Weighted clusters for the spin-1/2 Heisenberg model on a five-coordinated tetragonal net, J = (1, 1, 1)

Spins 1/2 sit on an infinite five-coordinated tetragonal net. Its 3D cell has eight sites (A1 to A8), and A8(−1,−1,0) is A8 shifted by (−1,−1,0) cells. Each cell's 20 bonds form three symmetry classes:
class 1, J₁ = 1: A1–A3, A2–A8(−1,−1,0), A4–A7, A5–A6 (making dimers)
class 2, J₂ = 1: A1–A2, A1–A2(1,0,0), A3–A8, A3–A8(−1,0,0), A4–A5(−1,0,0), A4–A5(−1,1,0), A6–A7, A6–A7(0,−1,0) (making chains)
class 3, J₃ = 1: A1–A7(1,1,0), A1–A7(1,1,−1), A2–A5, A2–A5(0,0,−1), A3–A4, A3–A4(0,0,−1), A6–A8(0,−2,0), A6–A8(0,−2,1) (making chains)
H = Σ J Sᵢ·Sⱼ counts each bond once, with ħ = 1. Bound the ground-state energy per site, e.

Bounds are rounded outwards (lower ones down, upper ones up), and a tiny safety margin can shift even round values. Unless stated otherwise, gaps and percentages come from the printed numbers.

Let c₁, c₂, c₃ be the means of ⟨S·S⟩ over each class. Then e = 0.5 c₁ + c₂ + c₃. Adding angular momenta shows c₁ + 2c₂ + 2c₃ ≥ −7/4 on a five-arm star (A1, A2, A3, A2(1,0,0), A7(1,1,0), A7(1,1,−1)). Multiplying by 0.5 gives e ≥ −0.8750.

Any state bounds e from above. These repeat a unit along the given cell vectors, perhaps with commuting or disjoint gates on top, so that interval arithmetic can evaluate them on the infinite lattice.
optimized unit | repeated by | e ≤
24 unentangled spins | (1,0,0) (0,3,0) (0,0,1) | −0.4803
eight spins with 20 commuting gates exp(−iθSᶻSᶻ), one a bond, in local axes | (1,0,0) (0,1,0) (0,0,1) | −0.6140
one 16-site cluster | (1,0,0) (0,1,1) (0,1,−1) | −0.5642
one 16-site cluster joined by four 4-site gates | (1,0,0) (0,1,1) (0,1,−1) | −0.6021

For Anderson's cluster bound, spread one cell's total couplings, 4 for c₁, 8 for c₂ and 8 for c₃, over the matching terms in a cluster, to make an operator W. Averaged over its symmetry copies, ⟨W⟩ = 8e in the ground state, so e ≥ λ/8 for its lowest eigenvalue λ. The weights can be tuned, and other terms added with weights that cancel over equivalent places, since neither changes that average. These are six of 50 clusters tried with tuned weights, each the best trade-off of bound and simplicity in its size range, except V, picked as a weaker contrast:
I, A1 with its five neighbours and one further site: A1, A3, A2(1,0,0), A2, A7(1,1,0), A7(1,1,−1), A8(−1,0,0)
II, A1 with its five neighbours and three further sites: A1, A3, A2(1,0,0), A2, A8, A7(1,1,0), A7(1,1,−1), A6(1,1,0), A6(1,1,−1)
III, a class-1 bond with its eight neighbours and one further site: A1, A3, A2, A8, A2(1,0,0), A4, A4(0,0,−1), A8(−1,0,0), A7(1,1,0), A7(1,1,−1), A8(0,−1,0)
IV, a class-1 bond with its eight neighbours and two further sites: A1, A3, A2, A8, A2(1,0,0), A4, A4(0,0,−1), A8(−1,0,0), A7(1,1,0), A7(1,1,−1), A8(0,−1,0), A1(−1,0,0)
V, a hexagon with four of its 18 neighbours and two further sites: A1, A3, A4, A3(0,0,1), A1(0,0,1), A7(1,1,0), A2, A8, A2(0,0,1), A8(0,0,1), A5, A6(0,2,0)
VI, a class-1 bond with its eight neighbours and six further sites: A1, A3, A2, A8, A2(1,0,0), A8(−1,0,0), A1(−1,0,0), A3(1,0,0), A1(1,0,0), A3(−1,0,0), A4, A4(0,0,−1), A7(1,1,0), A7(1,1,−1), A2(0,1,0), A8(0,−1,0)

The table has certified lower bounds on e, with the number of free weights in brackets. The gap is from a row's best bound to the best trial state's energy, relative to that energy's magnitude, 0.6140.
cluster | sites | bonds by class | equal weights | tuned weights | added pair terms | added four-site terms | gap | seconds
I | 7 | 1+3+2 | −0.9472 | −0.8751 (2) | −0.8751 (3) | none free | 43% | <0.1
II | 9 | 1+5+2 | −0.9788 | −0.8751 (3) | −0.8751 (6) | none free | 43% | 0.2
III | 11 | 2+4+4 | −0.9439 | −0.8709 (5) | −0.8301 (17) | not run | 35% | 0.5
IV | 12 | 2+5+4 | −0.9986 | −0.8676 (6) | −0.8223 (22) | not run | 34% | 1
V | 12 | 2+4+8 | −1.0360 | −1.0250 (1) | −1.0231 (2) | none free | 67% | 0.4
VI | 16 | 5+8+4 | −1.0060 | −0.8632 (5) | −0.8154 (17) | not run | 33% | 31
On VI, tuned weights close 36% of the gap from −1.0060 and added pair terms 12%. The 11 sites of III beat the 12 of V by 0.193.

Number the sites of IV from 1 to 12. Each row's terms share its weight evenly.
for | terms | equal weight | mean in a ground state of that W | tuned weight
c₁ | 1–2 | 2 | −0.223 | 3.8
c₁ | 5–11 | 2 | −0.714 | 0.2
c₂ | 1–3 | 1.6 | −0.182 | 2.4
c₂ | 1–5 | 1.6 | −0.160 | 2.4
c₂ | 2–4 | 1.6 | −0.334 | 1.5
c₂ | 2–8 | 1.6 | −0.334 | 1.5
c₂ | 3–12 | 1.6 | −0.702 | 0.2
c₃ | 1–9, 1–10 | 4 | −0.450 | 4.9
c₃ | 2–6, 2–7 | 4 | −0.394 | 3.1
Equal weights let c₂ be −0.702 on 3–12 but −0.160 on the equivalent 1–5. Tuning gives these two terms the weights 0.20 and 2.4, and both means become −0.344 in a mixture of the tuned W's lowest states. For total Sᶻ = 0, 1, 2, 3, 4, W's lowest levels are −6.9405, −6.9405, −6.7615, −6.4651, −5.9752, and no other sector goes below the least of them. With these rounded weights, interval Cholesky factorization proves W ≥ −6.9405, so e ≥ −0.8676.

That optimum still tells apart operators that the lattice makes equivalent. Added terms equalize the sets (a), (b) and (c) in turn, each the best of up to four tried, using five of the 16 further free weights.
set | added terms | mean just before its turn | weight
(a) | S·S on 6–11, 7–11 | 0.223 | 0.51
(a) | S·S on 9–11, 10–11 | −0.257 | −0.51
(b) | S·S on 1–4 | 0.224 | 0.69
(b) | S·S on 1–11 | 0.085 | −2.16
(b) | S·S on 2–3 | 0.225 | 1.21
(b) | S·S on 8–12 | 0.210 | 0.26
(c) | S·S on 2–12 | −0.092 | 0.45
(c) | S·S on 3–11 | −0.303 | −0.45
The nine earlier weights are now 3.87, 0.13, 2.4, 2.07, 1.84, 1.68, 0.01, 4.29, 3.71. With this rounding, W ≥ −6.6254, so e ≥ −0.8282, a gain of 0.0394. With unrounded weights, the three steps bring 37%, 44% and 19% of the gain. The table's −0.8223 comes from a separate certificate, with all 22 free weights tuned to seven decimals.

The best lower bound is the table's entry for VI with added pair terms, whose certificate isn't printed. So −0.8154 ≤ e ≤ −0.6140, which is 0.1337 to 0.3351 below the unentangled state's −0.4803. Diagonalizing 16 sites with periods (1,1,0) (1,0,−1) (1,−1,0) gives an uncertified −0.7079.
uncertified mean | optimum of cluster VI | best trial state | difference × coefficient in e
c₁ | −0.2260 | −0.3336 | −0.0538
c₂ | −0.3429 | −0.2236 | 0.1193
c₃ | −0.3594 | −0.2236 | 0.1358
The last column adds up to 0.2013, which differs from cluster VI's gap of 0.2014 owing to rounding.

Retuning cluster IV, without added terms, at other values of J₂ gives these bounds, beside its uncertified means:
J₂ | e ≥ | c₁ | c₂ | c₃
0.25 | −0.6564 | −0.40 | −0.20 | −0.41
0.5 | −0.7144 | −0.38 | −0.26 | −0.39
0.75 | −0.7860 | −0.36 | −0.31 | −0.37
1.25 | −0.9572 | −0.31 | −0.37 | −0.34
1.5 | −1.0530 | −0.29 | −0.39 | −0.32
2 | −1.2581 | −0.25 | −0.42 | −0.29
Used as a trial state at another J₂, the original ground state has energy e + (c₂)(J₂ − 1), which can't be below that row's bound. Since e ≤ −0.6140, J₂ = 2 gives c₂ ≥ (−1.2581 + 0.6140)/1 ≥ −0.645 and J₂ = 0.25 gives c₂ ≤ (−0.6564 + 0.6140)/(−0.75) ≤ 0.057.